Extinction rate of a population with one-way infection and erosion

Each site of an infinite chain is empty (0) or holds a particle (1). Strings of adjacent sites change as follows:
1 → 0 at rate 1
10 → 11 at rate 2
10 → 00 and 01 → 00 at rate 1 each
Bound the gap α above the empty state: the supremum of the rates at which the mean particle number decays exponentially from every finite start.

Bounds are rounded outwards (lower ones down, upper ones up). The percentage comes from the printed bounds.

Let [w] count the occurrences of a pattern w, with * for any site, and let a prime denote the expected rate of change. Empty sites can be eliminated, as in [10] = [1] − [11]. Then
[1]′ = −[1]

Lower bounds. These equations need not close. It is enough to find a combination F, at least a multiple of the particle number, with F′ ≤ −γF in every finite configuration; then α ≥ γ.
- F = [1] has F′ = −[1]. On the configurations 1, 11, 101, 111, 1001, 1011, 1101, 1111, −F′/F is 1.00, 1.00, 1.00, 1.00, 1.00, 1.00, 1.00, 1.00. In general −F′ − F = 0 ≥ 0, so α ≥ 1.

Upper bounds. Ending the process once its particles span more than 3 sites only speeds the decay. The shapes 1, 11, 101, 111 then have the generator G = [[−5,2,0,0], [4,−6,0,2], [6,0,−10,2], [0,4,1,−7]]. The vector f = (16, 26, 17, 23) has −Gf = (28, 46, 28, 40) ≤ 1.77f, so α ≤ 1.77. Widths 2, 4, 6, 9, 12 with f optimized give 2.63, 1.38, 1.100, 1.014, 1.0018 (the last in 4 s).

An F with F′ ≥ −γF likewise gives α ≤ γ. Linear programs over the patterns up to each length, verified in integers, give:
length | α ≥ | α ≤ | seconds
1 | 1.00000 | 1.00000 | 0.2
2 | 1.00000 | 1.00000 | 0.2
3 | 1.00000 | 1.00000 | 0.2
4 | 1.00000 | 1.00000 | 0.2
5 | 1.00000 | 1.00000 | 0.3
6 | 1.00000 | 1.00000 | 0.4
8 | 1.00000 | 1.00000 | 8

So α = 1 exactly. Counts of single sites reach 100% of the upper bound.